Where Temple's bound loses for ¹A₁′, ³E₁′ and ¹E₁′ in HeH₅⁵⁺ (centred pentagon, R = 2 bohr)

Two electrons move in the continuum around fixed nuclei: H(1), H(2), H(3), H(4) and H(5) go round a regular pentagon, at a distance R from He at its centre, where R = 2. In atomic units Ĥ = h₁ + h₂ + 1/r₁₂, with h = −∇²/2 − 2/r_He − 1/r_H(1) − 1/r_H(2) − 1/r_H(3) − 1/r_H(4) − 1/r_H(5). Energies omit the nuclear repulsion, 5·2/2 + 5·1/2.351 + 5·1/3.804 ≈ 8.441. The point group is D5h, with He at (0, 0, 0) and H(1) at (2.00, 0, 0) and the others placed by symmetry. In each of the sectors ¹A₁′ (totally symmetric), ³E₁′ (transforming like x) and ¹E₁′, the levels are E₀ ≤ E₁ ≤ …, with each multiplet counted once. How is a trial function's residual spread over kinetic energy, and what does weighting it gain?

Bounds are rounded outwards (lower ones and ρ down, upper ones up), and gaps and percentages come from the printed numbers. Gaps, w and w·m are rounded up, and shares of ‖r‖² down.

Certified lower bounds on the levels of h include −4.507 (1a₁′), −3.010 (1e₁′), −2.795 (2a₁′), −1.854 (3a₁′), −1.772 (2e₁′) and −1.377 (3e₁′). Their sums bound the levels of Ĥ, as the repulsion is positive. Bazley's projection, 1/r₁₂ ≥ (Q r₁₂ Q)⁻¹ with Q spanned by the pairs of 32 orbitals, restores part of it:

sector | some low configurations without repulsion | Bazley's E₀ ≥ | Bazley's E₁ ≥
¹A₁′ | (1a₁′)² −9.014, 1a₁′ 2a₁′ −7.302, 1a₁′ 3a₁′ −6.361 | −7.990 | −6.665
³E₁′ | 1a₁′ 1e₁′ −7.517, 1a₁′ 2e₁′ −6.279, 1a₁′ 3e₁′ −5.884 | −6.986 | −5.866
¹E₁′ | 1a₁′ 1e₁′ −7.517, 1a₁′ 2e₁′ −6.279, 1a₁′ 3e₁′ −5.884 | −6.908 | −5.827

For a normalized ψ of K symmetrized correlated Gaussians, λ = ⟨Ĥ⟩ is an upper bound and r = (Ĥ − λ)ψ is the residual. If λ < ρ ≤ E₁, then (Ĥ − E₀)(Ĥ − ρ) ≥ 0, which gives Temple's E₀ ≥ λ − ‖r‖²/(ρ − λ). Even with half its kinetic energy, h is certified to stay above −7.6. So with T the electrons' kinetic energy and any s > 0, Ĥ + c ≥ (T + s)/2 for c = 15.2 + s/2. Dividing the product by Ĥ + c discounts the residual's short wavelengths, and gives the weighted bound E₀ ≥ λ − μ(ρ + c)/(ρ − λ) for a certified μ ≥ 2⟨r|(T + s)⁻¹|r⟩. Both norms are rounded up far enough to cover the rounding of λ.

Both norms come from m(t) = ⟨r|exp(−tT)|r⟩, in which kinetic energies above about 1/t are damped: ‖r‖² = m(0), and μ must be at least 2∫exp(−st)m(t)dt over t > 0. That integrand is convex, so trapezoids overestimate it, and any μ ≥ Σ w·m will do. The weight w is exp(−st) times the lengths of the intervals beside t, with 2/s for the unbounded one. Each sector's first table has m for several bases, and that sum for the largest, all rounded up. Its second compares some smaller bases' gaps with their error, estimated by the height δ of their λ above the best one.

¹A₁′ has ρ = −6.665, s = 5 and c = 17.7:

t | m, K = 4 | m, K = 16 | m, K = 64 | w | w·m
0 | 4.80 | 1.43 | 0.211 | 5.00×10⁻⁶ | 1.06×10⁻⁶
5×10⁻⁶ | not computed | not computed | 0.0399 | 2.00×10⁻⁵ | 7.98×10⁻⁷
2×10⁻⁵ | not computed | not computed | 0.0151 | 9.50×10⁻⁵ | 1.44×10⁻⁶
0.0001 | not computed | 0.493 | 0.00500 | 0.000480 | 2.40×10⁻⁶
0.0005 | not computed | 0.162 | 0.00133 | 0.00190 | 2.53×10⁻⁶
0.002 | 1.51 | 0.0615 | 0.000462 | 0.00941 | 4.35×10⁻⁶
0.01 | 0.443 | 0.0146 | 0.000123 | 0.0457 | 5.63×10⁻⁶
0.05 | 0.124 | 0.00264 | 2.32×10⁻⁵ | 0.148 | 3.44×10⁻⁶
0.2 | 0.0209 | 0.000463 | 3.54×10⁻⁶ | 0.203 | 7.19×10⁻⁷

The sum is at most 2.24×10⁻⁵. With μ = 2.24×10⁻⁵ and λ = −7.918677 the gap is 2.24×10⁻⁵·11.035/1.253677 ≤ 0.000198, against Temple's 0.211/1.253677 ≤ 0.169. So E₀ ∈ [−7.918875, −7.918677].

K | λ | δ | ‖r‖² | μ | Temple gap/δ | weighted gap/δ
1 | −7.576 | 0.343 | 7.38 | 0.471 | 24 | 17
2 | −7.823 | 0.0957 | 6.57 | 0.160 | 59 | 16
4 | −7.883 | 0.0357 | 4.80 | 0.0673 | 110 | 17
16 | −7.9176 | 0.00108 | 1.43 | 0.00242 | 1057 | 20

³E₁′ has ρ = −5.866, s = 5 and c = 17.7:

t | m, K = 8 | m, K = 32 | m, K = 128 | w | w·m
0 | 2.16 | 0.506 | 0.0913 | 5.00×10⁻⁶ | 4.57×10⁻⁷
5×10⁻⁶ | not computed | not computed | 0.00924 | 2.00×10⁻⁵ | 1.85×10⁻⁷
2×10⁻⁵ | not computed | not computed | 0.00393 | 9.50×10⁻⁵ | 3.74×10⁻⁷
0.0001 | not computed | 0.0726 | 0.00138 | 0.000480 | 6.63×10⁻⁷
0.0005 | 0.828 | 0.0253 | 0.000494 | 0.00190 | 9.39×10⁻⁷
0.002 | 0.318 | 0.00999 | 0.000185 | 0.00941 | 1.75×10⁻⁶
0.01 | 0.0968 | 0.00363 | 5.91×10⁻⁵ | 0.0457 | 2.71×10⁻⁶
0.05 | 0.0335 | 0.00111 | 1.61×10⁻⁵ | 0.148 | 2.39×10⁻⁶
0.2 | 0.00831 | 0.000215 | 2.55×10⁻⁶ | 0.203 | 5.18×10⁻⁷

The sum is at most 9.99×10⁻⁶. With μ = 1.01×10⁻⁵ and λ = −6.975576 the gap is 1.01×10⁻⁵·11.834/1.109576 ≤ 0.000108, against Temple's 0.0913/1.109576 ≤ 0.0823. So E₀ ∈ [−6.975684, −6.975576].

K | λ | δ | ‖r‖² | μ | Temple gap/δ | weighted gap/δ
2 | −6.868 | 0.108 | 4.70 | 0.154 | 43 | 17
4 | −6.942 | 0.0336 | 3.34 | 0.0499 | 92 | 16
8 | −6.964 | 0.0116 | 2.16 | 0.0168 | 170 | 16
16 | −6.9736 | 0.00198 | 1.13 | 0.00386 | 515 | 21
32 | −6.97528 | 0.000296 | 0.506 | 0.000601 | 1541 | 22

¹E₁′ has ρ = −5.827, s = 5 and c = 17.7:

t | m, K = 8 | m, K = 32 | m, K = 128 | w | w·m
0 | 2.34 | 0.620 | 0.116 | 5.00×10⁻⁶ | 5.80×10⁻⁷
5×10⁻⁶ | not computed | not computed | 0.0161 | 2.00×10⁻⁵ | 3.22×10⁻⁷
2×10⁻⁵ | not computed | not computed | 0.00711 | 9.50×10⁻⁵ | 6.76×10⁻⁷
0.0001 | not computed | 0.104 | 0.00227 | 0.000480 | 1.09×10⁻⁶
0.0005 | 0.906 | 0.0347 | 0.000703 | 0.00190 | 1.34×10⁻⁶
0.002 | 0.387 | 0.0148 | 0.000264 | 0.00941 | 2.49×10⁻⁶
0.01 | 0.143 | 0.00488 | 8.20×10⁻⁵ | 0.0457 | 3.75×10⁻⁶
0.05 | 0.0385 | 0.00133 | 2.06×10⁻⁵ | 0.148 | 3.05×10⁻⁶
0.2 | 0.00764 | 0.000233 | 3.32×10⁻⁶ | 0.203 | 6.74×10⁻⁷

The sum is at most 1.40×10⁻⁵. With μ = 1.41×10⁻⁵ and λ = −6.884865 the gap is 1.41×10⁻⁵·11.873/1.057865 ≤ 0.000159, against Temple's 0.116/1.057865 ≤ 0.110. So E₀ ∈ [−6.885024, −6.884865].

K | λ | δ | ‖r‖² | μ | Temple gap/δ | weighted gap/δ
2 | −6.771 | 0.114 | 5.15 | 0.163 | 48 | 18
4 | −6.851 | 0.0339 | 3.63 | 0.0539 | 105 | 18
8 | −6.872 | 0.0129 | 2.34 | 0.0204 | 174 | 18
16 | −6.8825 | 0.00237 | 1.24 | 0.00471 | 496 | 22
32 | −6.88449 | 0.000375 | 0.620 | 0.000784 | 1563 | 23

At most 2.72 m(t) of ‖r‖² can lie at kinetic energies T < 1/t, so the rest lies higher. That share is shown for the largest basis, using a lower bound on its ‖r‖². The table also gives the factors by which the error and the two norms fall as K grows, and the enclosure's width relative to the ionization energy (the ion's ground energy, from a separate trial function, less this level's upper bound: −4.506 + 7.918 = 3.412 for ¹A₁′, −4.506 + 6.975 = 2.469 for ³E₁′, −4.506 + 6.884 = 2.378 for ¹E₁′).

sector | share of ‖r‖² | K | δ falls by | μ by | ‖r‖² by | width | seconds for the largest basis
¹A₁′ | 1 − 2.72·0.0151/0.210 ≥ 80% at T > 50000 | 2 → 16 | 89 | 66 | 4.6 | 0.0058% | 37
³E₁′ | 1 − 2.72·0.00924/0.0912 ≥ 72% at T > 200000 | 8 → 32 | 39 | 28 | 4.3 | 0.0044% | 110
¹E₁′ | 1 − 2.72·0.00711/0.115 ≥ 83% at T > 50000 | 8 → 32 | 34 | 26 | 3.8 | 0.0067% | 120